Six quantum particles joined as a network of 6 bonds: bounds from springs

Six distinguishable particles of mass 1, except that numbers 5 and 6 have mass 4, move in the one-dimensional continuum at zero total momentum. They are bonded along 13, 14, 15, 16, 23, 24, and H = Σpᵢ²/2mᵢ + Σ_bonds v(r), with ħ = 1. Bound the ground-state energy E for v = ln r and v = r.

Bounds are rounded outwards (lower ones down, upper ones up), and the constants in their formulas in the safe direction. Percentages come from the printed numbers.

If the kinetic energy is at least Σap², with each p conjugate to its bond, then E is at least the sum of the lowest levels e(a) of ap² + v. The naive split divides each particle's 1/2m equally among its bonds. Any springs kr²/2 on the bonds give a split that wastes nothing: if their ground state has ⟨r²⟩ = (1/2)D on a bond, then a = kD²/2 and p = Σₗ⟨rₗ·r⟩pₗ/⟨r²⟩ (optimized Hall–Post). In the tables D, a and e are rounded down in turn, and sums count each bond of a row. For k = 1 the normal modes' z = ω² solve (4z − 1)(z − 2)(4z³ − 33z² + 70z − 24) = 0, and are 0.250, 0.423, 2, 2.85, 4.97, so Σω = ΣD ≈ 6.48.
bonds | naive a | D | a
13, 14 | 1/8 + 1/4 = 3/8 | 1.127688 | 0.635840
15, 16 | 1/8 + 1/8 = 1/4 | 0.910794 | 0.414772
23, 24 | 1/4 + 1/4 = 1/2 | 1.203417 | 0.724106

For v = ln r, scaling gives e(a) ≥ −0.529838 + (ln a)/2. The best springs obey k ∝ 1/D, solved by iteration (0.05 s) and rounded.
bond | naive e | e at k = 1 | tuned k | D | a | e
13 (×2) | −1.0203 | −0.7563 | 0.68 | 1.35857 | 0.62754 | −0.7629
15 (×2) | −1.2230 | −0.9699 | 1 | 0.92761 | 0.43023 | −0.9516
23 (×2) | −0.8765 | −0.6913 | 0.61 | 1.52615 | 0.71038 | −0.7009
Summing over bonds gives E ≥ −6.2396 (naive), −4.8350 (k = 1) and −4.8308 (tuned k). Parabolas α + 4.65 kr²/2 that touch v lie above it, so envelope theory gives Σα + (1/2)Σω ≤ −6.7306 + 2.7825 × √4.65, and E ≤ −0.7304. A Gaussian with variances sD has ⟨H⟩ ≤ 0.69561/s + 3 ln s − 3.1570, so E ≤ −4.5417 at s = 0.232. Write it as exp(−ρ²/4s). Any function of this hyperradius ρ sees at most −0.55649∇² + 6 ln ρ − 7.3459 in 5 dimensions, the operator that reproduces those terms, so E ≤ −4.6326. A sum of 50 Gaussians reaches −4.7420 (13 s).
Thus −4.8308 ≤ E ≤ −4.7420. Relative to ⟨T⟩ = 3, the three splits fall short by 50%, 3.1% and 3.0%, and the envelope misses by 134%. Tuning the springs closes 5% of the gap left at k = 1.

For v = r, scaling gives e(a) ≥ 1.01879 a^(1/3). The best springs obey k ∝ 1/√D, solved by iteration (0.05 s) and rounded.
bond | naive e | e at k = 1 | tuned k | D | a | e
13 (×2) | 0.7346 | 0.876060 | 0.87 | 1.205958 | 0.632635 | 0.874585
15 (×2) | 0.6417 | 0.759779 | 1 | 0.917064 | 0.420503 | 0.763263
23 (×2) | 0.8086 | 0.914854 | 0.84 | 1.309022 | 0.719686 | 0.912989
Summing over bonds gives E ≥ 4.3698 (naive), 5.101386 (k = 1) and 5.101674 (tuned k). Parabolas α + 1.68 kr²/2 that touch v lie above it, so envelope theory gives Σα + (1/2)Σω ≤ 1.9881 + 3.0659 × √1.68, and E ≤ 5.9620. A Gaussian with variances sD has ⟨H⟩ ≤ 0.76646/s + 5.1064 √s, so E ≤ 5.1288 at s = 0.448. Functions of its hyperradius see at most −0.61317∇² + 2.4000 ρ in 5 dimensions, so E ≤ 5.1189. A sum of 50 Gaussians reaches 5.1095 (13 s).
Thus 5.101674 ≤ E ≤ 5.1095. Relative to the best upper bound, the three splits fall short by 14%, 0.16% and 0.15%, and the envelope misses by 17%. Tuning the springs closes 4% of the gap left at k = 1.